Quantum Max Cut on a graph with 9 vertices and 13 edges, with weights

On 9 qubits, hᵢⱼ = (1 − SWAPᵢⱼ)/2 projects on a singlet. Bound the top eigenvalue λ of Σ w hᵢⱼ over the 13 edges:
w = 3 on 1–7, 6–7
w = 2 on 2–3, 2–8, 4–5, 5–8
w = 1 on 1–2, 3–4, 3–9, 5–6, 5–7, 7–8, 8–9

Bounds are rounded outwards (lower ones down, upper ones up). Percentages come from the printed bounds, and the share of λ that the matching achieves is rounded down.

Any state's score bounds λ from below. A maximum cut, {1,3,4,6,8} | {2,5,7,9}, misses 3–4, 5–7, and scores 19/2 as a product state. Singlets on the matching 2–8, 3–9, 4–5, 6–7 leave 1/4 on the other edges, and score 8 + 13/4 = 11.25.

From above, a star of d edges has Σh ≤ (d+1)/2, so the positive parts of 2⟨h⟩ − 1 form a fractional matching. Its dual, yᵢ + yⱼ ≥ w with y = 3 on {7}, 2 on {5} and 1 on {2,3,8} (0 elsewhere), gives λ ≤ (21 + 8)/2 = 14.5.

Squares of Hermitian operators are nonnegative, and expand by h² = h and {hᵢⱼ, hᵢₖ} = (hᵢⱼ + hᵢₖ − hⱼₖ)/2.
  (2 − (h₁₂ + h₂₃ + h₂₈))² = 4 − 2(h₁₂ + h₂₃ + h₂₈) − 0.5(h₁₃ + h₁₈ + h₃₈), weight 45
  (2 − (h₂₃ + h₃₄ + h₃₉))² = 4 − 2(h₂₃ + h₃₄ + h₃₉) − 0.5(h₂₄ + h₂₉ + h₄₉), weight 45
  (4 − 3h₄₅ − h₅₆ − 2h₅₈)² = 16 − 10.5h₄₅ − 4.5h₅₆ − 8h₅₈ − 1.5h₄₆ − 3h₄₈ − h₆₈, weight 1
  (8 − 6h₄₅ − 2h₅₆ − h₅₇ − 3h₅₈)² = 64 − 42h₄₅ − 18h₅₆ − 9.5h₅₇ − 25.5h₅₈ − 6h₄₆ − 3(h₄₇ + h₆₈) − 9h₄₈ − h₆₇ − 1.5h₇₈, weight 4
  (3 − 2(h₁₇ + h₆₇))² = 9 − 6(h₁₇ + h₆₇) − 2h₁₆, weight 13
  (8 − 5(h₁₇ + h₆₇) − (h₅₇ + h₇₈))² = 64 − 37.5(h₁₇ + h₆₇) − 9.5(h₅₇ + h₇₈) − 2.5(h₁₅ + h₁₈ + h₅₆ + h₆₈) − 12.5h₁₆ − 0.5h₅₈, weight 5
  (6 − 3(h₂₈ + h₈₉) − 2h₅₈ − h₇₈)² = 36 − 18(h₂₈ + h₈₉) − 13h₅₈ − 7h₇₈ − 3(h₂₅ + h₅₉) − 1.5(h₂₇ + h₇₉) − 4.5h₂₉ − h₅₇, weight 5
The weighted sum is ≥ 0, with constant 45×4 + 45×4 + 16 + 4×64 + 13×9 + 5×64 + 5×36 = 1249. Dropping non-edges, each coefficient of −h should reach 90w:
  1–2: 45×2 = 90
  1–7: 13×6 + 5×37.5 = 265.5, short by 4.5
  2–3: 2×45×2 = 180
  2–8: 45×2 + 5×18 = 180
  3–4: 45×2 = 90
  3–9: 45×2 = 90
  4–5: 10.5 + 4×42 = 178.5, short by 1.5
  5–6: 4.5 + 4×18 + 5×2.5 = 89, short by 1
  5–7: 4×9.5 + 5×9.5 + 5×1 = 90.5
  5–8: 8 + 4×25.5 + 5×0.5 + 5×13 = 177.5, short by 2.5
  6–7: 4×1 + 13×6 + 5×37.5 = 269.5, short by 0.5
  7–8: 4×1.5 + 5×9.5 + 5×7 = 88.5, short by 1.5
  8–9: 5×18 = 90
Since h ≤ 1, λ ≤ (1249 + 11.5)/90 < 14.0056.

Diagonalization certifies 13.12446 ≤ λ ≤ 13.12447. Measured from the lower end, the stars are 10% off and these squares 6.7%. At level k of a hierarchy, a semidefinite program finds the best sum of squares of degree-k polynomials in Paulis or swaps:
  Pauli level 1 (36 moments): λ ≤ 18.2359, 39% off
  swap level 1 (414 moments, 0.1 s): λ ≤ 13.2363, 0.85% off
  Pauli level 2 (414 moments, 0.2 s): λ ≤ 13.1488, 0.19% off
  swap level 1 plus products of two edges (1221 moments, 1 s): λ ≤ 13.12447, <0.001% off

Uncertified ⟨h⟩ at swap level 1 (in brackets, the top eigenstate): 0.51 (0.45) on 1–2, 0.75 (0.75) on 1–7, 0.71 (0.74) on 2–3, 0.68 (0.69) on 2–8, 0.29 (0.22) on 3–4, 0.75 (0.75) on 3–9, 0.87 (0.92) on 4–5, 0.44 (0.38) on 5–6, 0.20 (0.20) on 5–7, 0.50 (0.46) on 5–8, 0.72 (0.73) on 6–7, 0.41 (0.39) on 7–8, 0.66 (0.69) on 8–9. The relaxation puts 12.040 on the 36 pairs within {1…9}, where a total spin ≥ 1/2 allows (9 − 1)(9 + 3)/8 = 12. That constraint alone gives 13.2324, closing 3% of the gap.

Total spin 9/2 scores 0. For each lower total spin S, the top eigenvalue, and its bound from swap level 1 with ⟨hS²⟩ = S(S+1)⟨h⟩ imposed:
  S = 7/2, irrep [8,1], dimension 9 − 1 = 8: 5.479; bound 5.480
  S = 5/2, irrep [7,2], dimension 36 − 9 = 27: 9.423; bound 9.555
  S = 3/2, irrep [6,3], dimension 84 − 36 = 48: 12.085; bound 12.259
  S = 1/2, irrep [5,4], dimension 126 − 84 = 42: 13.124; bound 13.227
Only S = 1/2 has a bound reaching λ.

By the printed squares alone, the matching achieves 11.25/14.0056 ≥ 80.3% of λ.